Model of an ion on its second red and first blue sidebands: lowest level of a sector

A doublet (σz = ±1, σ₊ = σ₋† = |↑⟩⟨↓|) couples to an untruncated oscillator a. In units of a's quantum,
H = a†a + 0.25σz + 0.1(a²σ₊ + a†²σ₋) + 1.5(a†σ₊ + aσ₋).
Enclose the lowest energy E among the states that H connects to |0,↓⟩ (no quanta).

Bounds are rounded outwards (lower ones down, upper ones up). Gaps, misses and percentage errors come from the printed numbers.

a²σ₊ annihilates |0,↓⟩, and a†σ₊ and a†²σ₋ alternately generate |0,↓⟩, |1,↑⟩, |3,↓⟩, |4,↑⟩, |6,↓⟩, …. In this chain d(n) = ⟨n|H|n⟩ and β(n) = ⟨n−1|H|n⟩², counting sites from 0.
|3j,↓⟩: d(2j) = 3j − 0.25, β(2j) = 0.01(3j)(3j−1).
|3j+1,↑⟩: d(2j+1) = (3j+1) + 0.25 = 3j + 1.25, β(2j+1) = 2.25(3j+1).
Thus d = −0.25, 1.25, 2.75, 4.25, 5.75, 7.25, 8.75, 10.25, … and β = 0, 2.25, 0.06, 9, 0.3, 15.75, 0.72, 22.5, ….

For any weight q > 0, a link can lower the energy by at most qψ(n)² + (β/q)ψ(n−1)², by a completed square. So H ≥ diag R, with R(n) = d(n) − q(n) − β(n+1)/q(n+1) and q(0) = 0. The weights q(2j) = 3j and q(2j+1) = 0.9(3j+1) give
R(2j) = 3j − 0.25 − 3j − 2.5 = −2.75,
R(2j+1) = 3j + 1.25 − 0.9(3j+1) − 0.01(3j+2) = 0.27j + 0.33.
So R = −2.75, 0.33, −2.75, 0.6, −2.75, … and E ≥ R(0) = −2.75.

Now keep sites 0 to 3 exact. For the tail, q(2j) = 0.4(3j) and q(2j+1) = 0.9(3j+1) give
R(2j) = 3j − 0.25 − 0.4(3j) − 2.5 = 1.8j − 2.75,
R(2j+1) = 3j + 1.25 − 0.9(3j+1) − 0.025(3j+2) = 0.225j + 0.3.
Beyond site 3, R(n) ≥ R(5) = 0.75 ≥ x = −1.186, so there the pivots of H − x, eliminated inwards by p(n) = d(n) − x − β(n+1)/p(n+1), are at least q(n). From q(4) = 2.4, rounding down:
p(3): 5.436 − 0.3/2.4 → 5.311
p(2): 3.936 − 9/5.311 → 2.241
p(1): 2.436 − 0.06/2.241 → 2.409
p(0): 0.936 − 2.25/2.409 → 0.002
All are positive, so E ≥ −1.186. The state ψ = (50, −31, 3, −2) has Σψ² = 3474 and Σdψ² = −625 + 1201.25 + 24.75 + 17 = 618, and the links subtract 2(1550√2.25 + 93√0.06 + 6√9) ≥ 4731.5, so ⟨H⟩ ≤ (618 − 4731.5)/3474 ≤ −1.184.

The coupling lowers the level by S = d(0) − E ≈ 0.934. Each row is a separate certificate, whose pivots keep more digits than the worked ones.
last site kept | lower (pivots) | upper (chain cut there) | gap/S | time
1 | −1.192 | −1.177 | 0.016 | 3 ms
2 | −1.1887 | −1.1812 | 0.0080 | 4 ms
3 | −1.18450 | −1.18437 | 1.4e-4 | 3 ms
4 | −1.184440 | −1.184414 | 2.8e-5 | 4 ms
5 | −1.18443131 | −1.18443076 | 5.9e-7 | 3 ms
6 | −1.184431022 | −1.184430955 | 7.2e-8 | 4 ms

The bound −2.75 misses by 168% of S, of which 55% is ⟨R⟩ − R(0) and 45% the dropped squares. Uncertified, ⟨a†a⟩ ≈ 0.292 and ⟨σz⟩ ≈ −0.441.

Second-order perturbation theory about site 0 gives −0.25 − 2.25/1.5 ≈ −1.750, which is too low by 61% of S. Fourth order adds (2.25/1.5²)(2.25/1.5 − 0.06/3) ≈ 1.480, and the sum, −0.270, is too high by 98% of S.

With the couplings scaled by λ, new round weights, and the miss and S taken from each row's upper bound:
λ | bound from the least R | E | its miss/S
0.25 | −0.4375 | [−0.3386, −0.3385] | 112%
0.5 | −0.875 | [−0.562, −0.561] | 101%
1.5 | −5.88 | [−1.91, −1.90] | 241%
2 | −10.25 | [−2.96, −2.95] | 270%
3 | −22.75 | [−7.31, −7.30] | 219%